Twelve spin-polarized electrons on Haldane's sphere at 2l = 23 with V₃ repulsion

N = 12 spin-polarized electrons share the 24 orbitals of one Landau level on a sphere, a finite shell with l = 23/2. That is the value 2l = (7/3) N − 5 of Jain's ν = 3/7 state. With n_m the number of pairs of angular momentum 2l − m (m odd), and Haldane's pseudopotentials V_m as coefficients,
H = n₃.
Bound the ground-state energy E.

Bounds are rounded outwards (lower ones down, upper ones up). Gaps come from the printed numbers.

The 12 numbers n_m ≥ 0 sum to 66. Spread evenly over the pair states they give 9.80, the mean energy of all 2,704,156 states. The occupations 111000000000111111111000 of the L_z orbitals give E ≤ 6.63. An unrestricted determinant (0.2 s) gives E ≤ 6.46. The best vector in 61,108 occupation states (5 s) gives E ≤ 5.16. Gaps to the best upper bound are given as shares of the 4.64 gained below that mean.

Minimizing ⟨H⟩ over mean n_m, under conditions that every state obeys, bounds E from below. The rank-k density multipole has the square G_k = 12 + 2 Σ R_k(m) n_m ≥ 0, where the 6j symbol in R_k(m) = 24(−1)^m{23/2 23/2 23−m; 23/2 23/2 k} makes it a polynomial in x = (23 − m)(24 − m)/287.5 − 1: R₁ = x, R₂ = (1725 x² + 6 x − 575)/1144.
The G_k with k ≤ 16 leave the bound at the trivial 0. So does the full linear program, which leaves a gap of 111%.

For cubic O, O†O + OO† has no three-body part, so it constrains the n_m too. Its positivity for O = a†a†a† (T1: 30 blocks up to 4×4, 60 ms) gives 3.35 (gap 39%). Adding O = a†a†a (T2: 34 blocks up to 12×12, 0.1 s) gives 4.12 (gap 22%). In all, 4.12 ≤ E ≤ 5.16, with the lower bound from the run with T2, whose own certificate isn't printed.

The mean n_m for m ≤ 19 at each optimum, and the structure factor from all the unrounded n_m (uncertified):
m | x | spread evenly | linear program | + T1, T2 | best trial
1 | 0.76 | 10.76 | 9.14 | 9.71 | 9.98
3 | 0.46 | 9.80 | 0 | 4.13 | 5.15
5 | 0.19 | 8.85 | 20.38 | 13.76 | 11.63
7 | −0.05 | 7.89 | 7.46 | 6.51 | 6.39
9 | −0.27 | 6.93 | 13.07 | 10.51 | 10.20
11 | −0.46 | 5.98 | 3.33 | 6.62 | 7.41
13 | −0.62 | 5.02 | 1.12 | 3.51 | 4.57
15 | −0.75 | 4.07 | 0 | 4.77 | 4.89
17 | −0.85 | 3.11 | 3.23 | 3.25 | 3.17
19 | −0.93 | 2.15 | 3.75 | 1.38 | 1.34
G_k/12 for k = 1, …, 12, linear program: 0, 0, 0, 2.71, 0, 0.24, 0, 0, 1.20, 1.76, 1.51, 0.19.
+ T1, T2: 0.01, 0.12, 0.90, 1.06, 0.50, 0.34, 0.25, 0.34, 0.67, 1.47, 0.85, 0.45.
Best trial: 0.00, 0.18, 1.12, 0.71, 0.50, 0.41, 0.35, 0.35, 0.64, 1.23, 0.78, 0.48.

With the same H and other fluxes:
2l | E ≥ | E ≤
21 | 5.47 | 6.51
22 | 4.79 | 5.85
23 | 4.12 | 5.16
24 | 3.48 | 4.80
The cusp E(22) + E(24) − 2E(23) lies between −2.05 and 2.41, which leaves its sign open.